SU(4) fermions at fillings 1/2, 2/3 and 5/2 of the n = 2 Landau level, with dipolar repulsion

Fermions with four degenerate flavours on the infinite plane are confined to the n = 2 Landau level, with ν particles per flux quantum. Lengths are in magnetic lengths. Parallel dipoles stand side by side in a frozen Gaussian transverse state with oscillator length 0.8. The net contact term is tuned to zero, and the rest falls as 1/r³. The pair potential is v(r) = (4/√π) ∫₀^∞ s² exp(−s²r²) ds/(1 + 1.28s²)^(3/2). The level's form factor is F = 1 − x + (1/8)x², with x = k². We bound ε, the least interaction energy per particle less the uniform mean field, over all flavour states, in this projected model.

Bounds are rounded outwards: lower ones and their terms down, and upper ones (the trial states' energies) up. Gaps and percentages come from the printed numbers.

The guiding centres Rⱼ have a structure factor s = ⟨|Σⱼ exp(ik·Rⱼ)|²⟩/N ≥ 0, averaged over angles and without the mean density's peak. Write x = k² and [f] = ∫s f exp(−x/2) dx. A particle has on average aₘ = 2ν − 2(−1)ᵐ + [Lₘ] ≥ 0 partners of relative angular momentum m, with Laguerre's Lₘ(x). Swapping a pair's flavours gives −(−1)ᵐ, so the SU(4) generators' structure factor, also nonnegative, has moments [Lₘ]′ = 15/2 − (5/4)aₘ for even m and −15/2 + (3/4)aₘ for odd m. Pairs of holes can't be negative in number either, so aₘ ≥ 20 − 40/ν for odd m and 12 − 24/ν for even m. With U = (1 − x + (1/8)x²)² v̂/(4π), ε = ε₀ + [U]/2, where ε₀ = −½∫U exp(−x/2) dx = −0.10573, rounded down. Since s ≥ 0, any W ≤ U has [W] ≤ [U], and any Y ≥ 0 has [Y] ≥ 0. A certificate is a W whose moment the constraints bound from below. Interval arithmetic proves each inequality for all x > 0.

ν = 1/2.
W = 0.0177L₀ + 0.0112L₂ + 0.0171L₄ + 0.0028L₅ = 0.0488 − 0.1048x + 0.1418x²/2 − 0.0964x³/6 + 0.0311x⁴/24 − 0.0028x⁵/120 ≤ U

x | 0.5 | 1.2 | 2.5 | 4 | 7.7 | 9.5 | 17.3
U | 0.0738 | 0.0001 | 0.0705 | 0.1045 | 0.0343 | 0.4502 | 16.20
W | 0.0122 | 2×10⁻⁶ | 0.0272 | 0.0436 | 0.0342 | 0.4259 | 16.18

So [W] = 0.0864 − 0.0976ν + 0.0177a₀ + 0.0112a₂ + 0.0171a₄ + 0.0028a₅, and ε ≥ −0.10573 + 0.01880 = −0.08693.

ν = 2/3.
W = 0.0169L₀ + 0.0108L₂ + 0.0163L₄ + 0.0023L₅ = 0.0463 − 0.0983x + 0.1316x²/2 − 0.0882x³/6 + 0.0278x⁴/24 − 0.0023x⁵/120 ≤ U

x | 0.5 | 1.2 | 2.5 | 4 | 7.3 | 9.5 | 15 | 20.1
U | 0.0738 | 0.0001 | 0.0705 | 0.1045 | 0.0092 | 0.4502 | 8.146 | 31.63
W | 0.0118 | 0.00004 | 0.0255 | 0.0420 | 0.0088 | 0.3991 | 7.850 | 31.47

So [W] = 0.0834 − 0.0926ν + 0.0169a₀ + 0.0108a₂ + 0.0163a₄ + 0.0023a₅, and ε ≥ −0.10573 + 0.01083 = −0.09490.

ν = 5/2. No short certificate was found that gains much.

Upper bounds come from Hartree–Fock states with full flavours and one partly filled. Uniform occupation f of a flavour gives its particles fε₀.

State | ν = 1/2 | ν = 2/3 | ν = 5/2
uniform occupation | −0.0528 | −0.0704 | −0.0951
stripes | −0.0735 (period 6.2) | −0.0831 (period 6.1) | −0.0992 (period 6.2)
triangular Wigner crystal | −0.0636 | −0.0782 (of holes) | −0.0973
triangular crystal of 2-particle bubbles | −0.0682 | −0.0845 (of holes) | −0.0982
triangular crystal of 3-particle bubbles | −0.0723 | −0.0833 (of holes) | −0.0990
triangular crystal of 4-particle bubbles | −0.0715 | −0.0786 (of holes) | −0.0988

Optimized lower bounds follow, first from the pair constraints up to a given m, and last with one group of them left out.

Constraints | ν = 1/2 | ν = 2/3 | ν = 5/2 | Time
s ≥ 0 alone | −0.1058 | −0.1058 | −0.1058 | –
m ≤ 1 | −0.1058 | −0.1058 | −0.1058 | 0.08 s
m ≤ 3 | −0.1058 | −0.1058 | −0.1058 | 0.1 s
m ≤ 5 | −0.0869 | −0.0949 | −0.1058 | 0.1 s
m ≤ 7 | −0.0869 | −0.0949 | −0.1058 | 0.1 s
m ≤ 11 | −0.0868 | −0.0948 | −0.1058 | 0.1 s
m ≤ 15 | −0.0868 | −0.0948 | −0.1058 | 0.3 s
m ≤ 19 | −0.0868 | −0.0948 | −0.1058 | 0.3 s
m ≤ 19 without aₘ ≥ 0 | −0.1058 | −0.1058 | −0.1058 | –
m ≤ 19 without the flavour channel | −0.0868 | −0.0948 | −0.1058 | –
m ≤ 19 without hole pairs | – | – | −0.1058 | –

With gaps relative to the best trial energy:
At ν = 1/2, −0.0868 ≤ ε ≤ −0.0735 (18%); at maximal polarization, the pair constraints of the one partly filled flavour give ε ≥ −0.0865.
At ν = 2/3, −0.0948 ≤ ε ≤ −0.0845 (12%); at maximal polarization, the pair constraints of the one partly filled flavour give ε ≥ −0.0904.
At ν = 5/2, −0.1058 ≤ ε ≤ −0.0992 (6.7%); at maximal polarization, the pair constraints of the one partly filled flavour give ε ≥ −0.1019.

The first amplitudes at the relaxations' optima are uncertified, and 0 means under 0.0005. They're left out for ν = 5/2.

m | 0 | 1 | 2 | 3 | 4 | 5 | 6 | 7
pseudopotential Vₘ | 0.106 | 0.0512 | 0.0611 | 0.0460 | 0.0552 | 0.0310 | 0.0198 | 0.0138
ν = 1/2: aₘ with pair constraints | 0 | 2.18 | 0 | 0.56 | 0 | 0 | 1.63 | 3.73
in the best trial state | 0 | 1.96 | 0 | 1.29 | 0 | 1.61 | 0 | 1.96
ν = 2/3: aₘ with pair constraints | 0 | 2.75 | 0 | 1.92 | 0 | 0 | 3.85 | 1.74
in the best trial state | 0 | 2.52 | 0 | 2.19 | 0 | 2.54 | 0 | 2.81